A sum of squares for the transverse-field Ising model on a square

Each site has a spin ½ with Pauli matrices X, Y, Z, and a string is a product of these. Enclose the lowest eigenvalue E₀ of
  (a) H = −4Z₁Z₂ − 4Z₁Z₄ − 4Z₂Z₃ − 4Z₃Z₄ − 5X₁ − 5X₂ − 5X₃ − 5X₄
  (b) H = −3Z₁Z₂ − 2Z₁Z₄ − 2Z₂Z₃ − 2Z₃Z₄ − 3X₁ − X₂ − X₃ − X₄

Bounds are rounded outwards (lower ones down, upper ones up). Unless stated otherwise, percentages come from the rounded numbers as printed.

(a) Giving each term its own lowest eigenvalue, E₀ ≥ −36. The aim is to write the energy as a constant plus squares A†A, whose means cannot be negative. H is unchanged by the site permutations (1 2 3 4) and (1 3). Average the ground state over the group that these generate, and write ≃ between operators that then have equal means. Then H ≃ −16Z₁Z₂ − 20X₁. In A†A, two strings with real coefficients leave a cross term only if they commute, and a relative factor i reverses that. Take
  A₁ = 12 − 4Z₁Z₂ + Z₂Z₃ − 12X₁ − 5iY₁Z₄ − 2Z₁Z₃
    A₁†A₁ = 334 − 100Z₁Z₂ + 40Z₂Z₃ − 288X₁ − 56Z₁Z₃ + 40X₁Z₂Z₄ − 24X₁Z₂Z₃ − 120Z₁Z₄ + 20X₁Z₃Z₄ ≃ 334 − 180Z₁Z₂ − 288X₁ − 56Z₁Z₃ + 40Z₁X₂Z₃ − 4Z₁Z₂X₃
  A₂ = 4 − 2Z₂Z₃ − 8Z₃Z₄ + 6iY₃Z₄ + iZ₁Y₄ + 3Z₂Z₄
    A₂†A₂ = 130 − 64Z₂Z₃ − 76Z₃Z₄ + 56Z₂Z₄ − 24Z₂X₃Z₄ − 96X₃ − 16Z₁Z₃X₄ + 6Z₁Z₂X₄ ≃ 130 − 140Z₁Z₂ + 56Z₁Z₃ − 40Z₁X₂Z₃ − 96X₁ + 6Z₁Z₂X₃
Let W = A₁†A₁ + A₂†A₂, and compare it with the energy term by term:
operator | coefficient in W | in 20H
Z₁Z₂ | −180 − 140 = −320 | −320
X₁ | −288 − 96 = −384 | −400
Z₁Z₃ | −56 + 56 = 0 | 0
Z₁X₂Z₃ | 40 − 40 = 0 | 0
Z₁Z₂X₃ | −4 + 6 = 2 | 0
1 | 334 + 130 = 464 | 0
So 20H ≃ W − 464 − 16X₁ − 2Z₁Z₂X₃. As ⟨W⟩ ≥ 0 and no string's mean exceeds 1 in size, E₀ ≥ (−464 − 16 − 2)/20 = −241/10 = −24.1.

For an upper bound, start from the state with X₁ = X₂ = X₃ = X₄ = 1. With c = cos θ and s = sin θ, U = exp(iθG/2) has U†PU = cP + i·sPG if P anticommutes with G. Apply U in turn for
  G = Z₂Y₃, c₁ = 12/13, s₁ = 5/13
  G = Z₃Y₄, c₂ = 12/13, s₂ = 5/13
  G = Y₁Z₄, c₃ = 12/13, s₃ = 5/13
  G = Z₁Y₂, c₄ = 12/13, s₄ = 5/13
Only products of the fixed strings have nonzero means in the starting state, so ⟨Z₁Z₂⟩ = s₁s₂s₃c₄ + c₁s₄ = 11640/28561, ⟨Z₁Z₄⟩ = s₃ = 5/13, ⟨Z₂Z₃⟩ = s₁c₄ + c₁s₂s₃s₄ = 11640/28561, ⟨Z₃Z₄⟩ = s₂ = 5/13, ⟨X₁⟩ = c₃c₄ = 144/169, ⟨X₂⟩ = c₁c₄ − s₁s₂s₃s₄ = 23711/28561, ⟨X₃⟩ = c₁c₂ = 144/169, ⟨X₄⟩ = c₂c₃ = 144/169. This gives ⟨H⟩ = −4·(11640/28561) − 4·(5/13) − 4·(11640/28561) − 4·(5/13) − 5·(144/169) − 5·(23711/28561) − 5·(144/169) − 5·(144/169) ≤ −23.2693.

Hence −24.1 ≤ E₀ ≤ −23.2693, a gap of 3.6% of the trial energy's depth below the spectrum's mean (at 0). Numerically (uncertified) E₀ ≈ −23.7793, so the upper bound has 61% of the slack. Of the unrounded lower bound's slack in the ground state, in shares rounded to add up, the squares in turn hold 8%, 15%, and the leftover terms 77%.

(b) Term by term, E₀ ≥ −15. Take
  A₁ = 6 − 5Z₁Z₂ − 3X₁ − 2X₂ − iZ₂Y₃ + 2iY₃Z₄ − iZ₃Y₄
    A₁†A₁ = 80 − 60Z₁Z₂ − 36X₁ − 24X₂ + 12X₁X₂ + 4Y₂Y₃ − 4Z₂Z₄ − 4X₃X₄
  A₂ = 6 − 6Z₃Z₄ − X₃ − 2X₄ + 3iY₁Z₂ − 2iZ₁Y₂ − 3iY₁Z₄
    A₂†A₂ = 99 − 72Z₃Z₄ − 12X₃ − 24X₄ + 4X₃X₄ + 12Y₁Y₄ − 12X₁X₂ − 18Z₂Z₄
  A₃ = 6Z₂ − 6Z₃ − iY₂ + 2iY₃
    A₃†A₃ = 77 − 72Z₂Z₃ − 12X₂ − 24X₃ − 4Y₂Y₃
  A₄ = 6Z₁ − 2Z₂ − 3Z₄ − 3iY₁ + iY₄
    A₄†A₄ = 59 − 24Z₁Z₂ − 36Z₁Z₄ − 36X₁ + 12Z₂Z₄ − 6X₄ − 6Y₁Y₄
Let W = A₁†A₁ + A₂†A₂ + A₃†A₃ + 2A₄†A₄:
operator | in W | in 36H
Z₁Z₂ | −60 + 2·(−24) = −108 | −108
Z₁Z₄ | 2·(−36) = −72 | −72
Z₂Z₃ | −72 | −72
Z₃Z₄ | −72 | −72
X₁ | −36 + 2·(−36) = −108 | −108
X₂ | −24 − 12 = −36 | −36
X₃ | −12 − 24 = −36 | −36
X₄ | −24 + 2·(−6) = −36 | −36
X₁X₂ | 12 − 12 = 0 | 0
Y₂Y₃ | 4 − 4 = 0 | 0
Z₂Z₄ | −4 − 18 + 2·12 = 2 | 0
X₃X₄ | −4 + 4 = 0 | 0
Y₁Y₄ | 12 + 2·(−6) = 0 | 0
1 | 80 + 99 + 77 + 2·59 = 374 | 0
So 36H = W − 374 − 2Z₂Z₄. Thus E₀ ≥ (−374 − 2)/36 = −94/9 ≥ −10.4445.

For an upper bound, take these blocks side by side (unnormalized, with Z = 1 on ↑):
  4|↑⟩ + |↓⟩ on site 1, with ⟨X₁⟩ = 8/17, ⟨Z₁⟩ = 15/17
  7|↑⟩ + |↓⟩ on site 2, with ⟨X₂⟩ = 7/25, ⟨Z₂⟩ = 24/25
  7|↑⟩ + |↓⟩ on site 3, with ⟨X₃⟩ = 7/25, ⟨Z₃⟩ = 24/25
  7|↑⟩ + |↓⟩ on site 4, with ⟨X₄⟩ = 7/25, ⟨Z₄⟩ = 24/25
A term's mean is the product of its parts' means in the blocks. This gives ⟨H⟩ = −3·(15/17)·(24/25) − 2·(15/17)·(24/25) − 2·(24/25)·(24/25) − 2·(24/25)·(24/25) − 3·(8/17) − 7/25 − 7/25 − 7/25 ≤ −10.1734.

Hence −10.4445 ≤ E₀ ≤ −10.1734, a gap of 2.7% of the trial energy's depth below the spectrum's mean (at 0). Numerically E₀ ≈ −10.2913, so the lower bound has 57% of the slack. The squares hold 36%, 36%, 12%, 12%, and the leftover terms 4%.